Gap of a valence-bond solid of spins 2, 1 and 3

An infinite chain repeats the sites A, B, C, D, of spins 2, 1, 2, 3. H = Σhᵢ has P(3) on AB, 4P(3) on BC, P(3) + P(4) + P(5) on CD and P(3) + P(4) + P(5) on DA, where P(J) projects two neighbours on total spin J. Bound the bulk gap Δ.

All bounds are rounded outwards (lower ones down, upper ones up). The percentage width comes from the printed bounds, as does the percentage after “at least”, which is rounded down.

The ground state Ω has n = 1, 1, 3, 3 spin-½ singlets on AB, BC, CD, DA, which caps J at 2, 2, 2, 2, and is unique by the AKLT argument. With x = Sᵢ·Sᵢ₊₁:
AB: J = 1, 2, 3 has x = −3, −1, 2, so h = (x + 3)(x + 1)/15
BC: J = 1, 2, 3 has x = −3, −1, 2, so h = 4(x + 3)(x + 1)/15
CD, DA: J = 1, 2, 3, 4, 5 has x = −8, −6, −3, 1, 6, so h = (x + 8)(x + 6)(3x² − 26x + 63)/2520

Upper bounds. The single mode ΣuᵢSᵢᶻΩ is orthogonal to Ω. Sᵢᶻ raises a bond's total spin J by at most 1, so the bond costs K|uᵢ − uᵢ₊₁|², with K the product of the top J's probability, the mean squared matrix element and the first penalty. Correlations are ⟨SᵢᶻSⱼᶻ⟩ = (Sᵢ+1)(Sⱼ+1)/3 times −n/(n+2) for each bond between.
bond | J: probability | squared element | K | −n/(n+2)
AB | 1: 1/2, 2: 1/2 | 2 → 3: 14/45 | 7/45 | −1/3
BC | 1: 1/2, 2: 1/2 | 2 → 3: 14/45 | 28/45 | −1/3
CD | 1: 3/5, 2: 2/5 | 2 → 3: 6/5 | 12/25 | −3/5
DA | 1: 3/5, 2: 2/5 | 2 → 3: 6/5 | 12/25 | −3/5
For uᵢ = (−1)ⁱ a cell has energy 1564/225 and squared norm 268/9, so Δ ≤ 391/1675. Multiplying uᵢ by 2, 0, 1, 2 on A, B, C, D changes these to 596/45 and 273/4, so Δ ≤ 0.195. Optimizing a plane wave that alters Ω's matrix-product tensors on 1, 2, 3 sites (24, 84, 362 parameters, 0.5 s) gives Δ ≤ 0.187, 0.162, 0.159 at a phase per cell of 0. On 2 sites, waves with Sᶻ = 0, 1, 2 give 0.162, 0.162, 0.481.

On three sites the penalized spins of the two bonds overlap by 6j symbols. The lowest sectors of h₁ + h₂ with several states in which both bonds can be penalized:
sites | total spin | bond spins | overlaps | least nonzero level
ABC | 2 | 3 × 3 | [[1/5]] | 25E² − 125E + 96 = 0, E = (25 − √241)/10
ABC | 3 | 3 × 3 | [[2/5]] | 4/5
ABC | 4 | 3 × 3 | [[2/3]] | 9E² − 45E + 20 = 0, E = (15 − √145)/6
BCD | 2 | 3 × 3 | [[2/5]] | 4/5
BCD | 3 | 3 × 3,4 | [[√2/2,1/√14]] | (E − 1)(7E² − 35E + 12) = 0, E = (35 − √889)/14
BCD | 4 | 3 × 3,4,5 | [[√22/6,√330/30,√5/15]] | 1
BCD | 5 | 3 × 4,5 | [[2√5/5,√5/5]] | 1
CDA | 1 | 3 × 3 | [[2/5]] | 3/5
CDA | 2 | 3,4 × 3,4 | [[7/10,√21/14], [√21/14,1/14]] | (35E² − 43E + 6)(35E² − 97E + 60) = 0, E = (43 − √1009)/70
CDA | 3 | 3,4,5 × 3,4,5 | [[19/60,√7/4,√77/42], [√7/4,41/140,√11/70], [√77/42,√11/70,1/210]] | (E − 2)(490E² − 791E + 300)(490E² − 1169E + 678) = 0, E = 0.6091
DAB | 2 | 3 × 3 | [[2/5]] | 3/5
DAB | 3 | 3,4 × 3 | [[√2/2], [1/√14]] | (E − 1)(7E² − 14E + 3) = 0, E = (7 − 2√7)/7
DAB | 4 | 3,4,5 × 3 | [[√22/6], [√330/30], [√5/15]] | 1
DAB | 5 | 4,5 × 3 | [[2√5/5], [√5/5]] | 1
Over all sectors, listed or not, the nonzero levels are at least 0.493 on ABC; 0.3702 on BCD; 0.1605 on CDA; 0.244 on DAB. As H² ≥ Σ(hᵢ + hᵢ₊₁)² − Σhᵢ², and h² is at most its largest weight times h, H² ≥ γH holds with γ, set by BC, equal to 0.493 + 0.3702 − 4, which is not positive.

Lower bounds. Let εₘ be the least nonzero level of m consecutive terms with open ends. Terms more than 1 apart commute, so their products are ≥ 0, and ‖h‖ ≤ 4. Squaring the block and adding its translates, as Knabe did, then gives Δ ≥ (mεₘ − 4)/(m − 1), which no length below makes positive. More flexibly, a semidefinite program makes Σᵢⱼhᵢhⱼ/(m − |i − j|) − γΣhᵢ/m + Y⊗1 − 1⊗Y ≥ 0 on the block, where Y acts on the excited states of m − 1 terms, within each total spin. Over all translates Y cancels and only distant products are missing, so H² ≥ γH and Δ ≥ γ.
m | largest matrix | εₘ ≥ | its total spin and sites | unknowns in Y | γ | seconds
2 | 5 | 0.1605 | 2, CDA | 8 | fails (≈ −0.65) | 0.08
3 | 13 | 0.1621 | 1, CDAB | 103 | 0.0547 | 0.4
4 | 63 | 0.1665 | 3, CDABC | 1354 | 0.137 | 3
5 | 280 | 0.1667 | 0, CDABCD | – | not run | 0.7

What mattered at m = 4. Each version of that inequality is limited by a worst block state (uncertified), whose products at distance 0, 1, … add up to about the best γ, in units of its energy. With Y = 0 it has 5, 7, 57, 31% of its energy on successive terms, whereas Y forces equal shares, on average over where the block starts.
version | % of its energy in the leading parts of h | products by distance | γ
Y = 0 | CD(3): 53, DA(3): 31, BC(3): 6, AB(3): 5, the rest: 5 | 1.200, −1.429, 0.131, 0.005 | none
no products beyond distance 1 | DA(3): 32, CD(3): 30, AB(3): 26, BC(3): 7, the rest: 5 | 1.227, −1.344 | none
full | DA(3): 39, CD(3): 36, AB(3): 18, BC(3): 5, the rest: 2 | 1.140, −1.130, 0.122, 0.006 | 0.137

So 0.137 ≤ Δ ≤ 0.159, a width of 14% of the upper bound. The bound from the best explicit u above is too high by at least 22%.